A contact force in a linear-plus-quadratic potential

(a) A particle on the line has H = −d²/dx² − δ(x) + V with V = 2x² − |x|/2 (ħ²/2m = 1). Enclose its lowest energy E₀.
(b) As in (a), with V = 2x² − |x|.

Bounds are rounded outwards (lower ones down, upper ones up). Gaps and percentages come from the rounded numbers as printed.

(a) The ground state is even, so work on x > 0. The energy is ∫(ψ′² + Vψ²) − (1/2)ψ(0)². Completing the square with any W gives ∫((ψ′ + Wψ)² + Uψ²), with U = V + W′ − W², plus a boundary term. The boundary term is (W(0) − 1/2)ψ(0)², so W(0) = 1/2 gives E₀ ≥ inf U.

For W = 1/2, U = 2x² − x/2 − 1/4, and
  U + 9/32 = 2x² − x/2 + 1/32 = 2(x − 1/8)² ≥ 0
so E₀ ≥ −9/32 > −0.282.

With W = 1/2 + ax, inf U is largest near a = 0.849. For W = 1/2 + 3x/4, U = 2x² − x/2 + 3/4 − (9x²/16 + 3x/4 + 1/4), and
  U − 21/92 = 23x²/16 − 5x/4 + 25/92 = (23/16)(x − 10/23)² ≥ 0
so E₀ ≥ 21/92 > 0.228.

Upper bound. In this form of the energy a trial state needs no condition at 0. Take ψ = (1 + 3x/2)φ with φ = e^(−2x), so that ψ′/φ = −3x − 1/2. Averaging over the normalized φ², ⟨xⁿ⁺¹⟩/⟨xⁿ⟩ = (n + 1)/4, so ⟨x⟩ = 1/4, ⟨x²⟩ = 1/8, ⟨x³⟩ = 3/32 and ⟨x⁴⟩ = 3/32. Then
  norm = ⟨9x²/4 + 3x + 1⟩ = 9/32 + 3/4 + 1 = 65/32
  kinetic = ⟨9x² + 3x + 1/4⟩ = 9/8 + 3/4 + 1/4 = 17/8
  potential = ⟨9x⁴/2 + 39x³/8 + x²/2 − x/2⟩ = 27/64 + 117/256 + 1/16 − 1/8 = 209/256
Also ψ(0)²/∫φ² = 4, so E₀ ≤ (17/8 + 209/256 − 2)/(65/32) = 241/520 < 0.464.

So 0.228 ≤ E₀ ≤ 0.464, a gap of 34% of the height above the sum of min V and the bare contact level (0.696). Numerically (uncertified) E₀ ≈ 0.4147. On the same scale the lower bounds −0.282 and 0.228 miss it by 100% and 27%, and the upper by 7.1%.

(b) The boundary term is (W(0) − 1/2)ψ(0)², so W(0) = 1/2 gives E₀ ≥ inf U.

For W = 1/2, U = 2x² − x − 1/4, and
  U + 3/8 = 2x² − x + 1/8 = 2(x − 1/4)² ≥ 0
so E₀ ≥ −3/8 = −0.375.

With W = 1/2 + ax, inf U is largest near a = 0.698. For W = 1/2 + 2x/3, U = 2x² − x + 2/3 − (4x²/9 + 2x/3 + 1/4), and
  U + 1/30 = 14x²/9 − 5x/3 + 9/20 = (14/9)(x − 15/28)² + 1/280 ≥ 0
so E₀ ≥ −1/30 > −0.034.

Upper bound. Take ψ = (1 + 2x)φ with φ = e^(−2x), so that ψ′/φ = −4x. Averaging over the normalized φ², ⟨xⁿ⁺¹⟩/⟨xⁿ⟩ = (n + 1)/4, so ⟨x⟩ = 1/4, ⟨x²⟩ = 1/8, ⟨x³⟩ = 3/32 and ⟨x⁴⟩ = 3/32. Then
  norm = ⟨4x² + 4x + 1⟩ = 1/2 + 1 + 1 = 5/2
  kinetic = ⟨16x²⟩ = 2
  potential = ⟨8x⁴ + 4x³ − 2x² − x⟩ = 3/4 + 3/8 − 1/4 − 1/4 = 5/8
Also ψ(0)²/∫φ² = 4, so E₀ ≤ (2 + 5/8 − 2)/(5/2) = 1/4 = 0.25.

So −0.034 ≤ E₀ ≤ 0.250, a gap of 49% of the height above the sum of min V and the bare contact level (0.574). Numerically (uncertified) E₀ ≈ 0.1993. On the same scale the lower bounds −0.375 and −0.034 miss it by 100% and 41%, and the upper by 8.8%.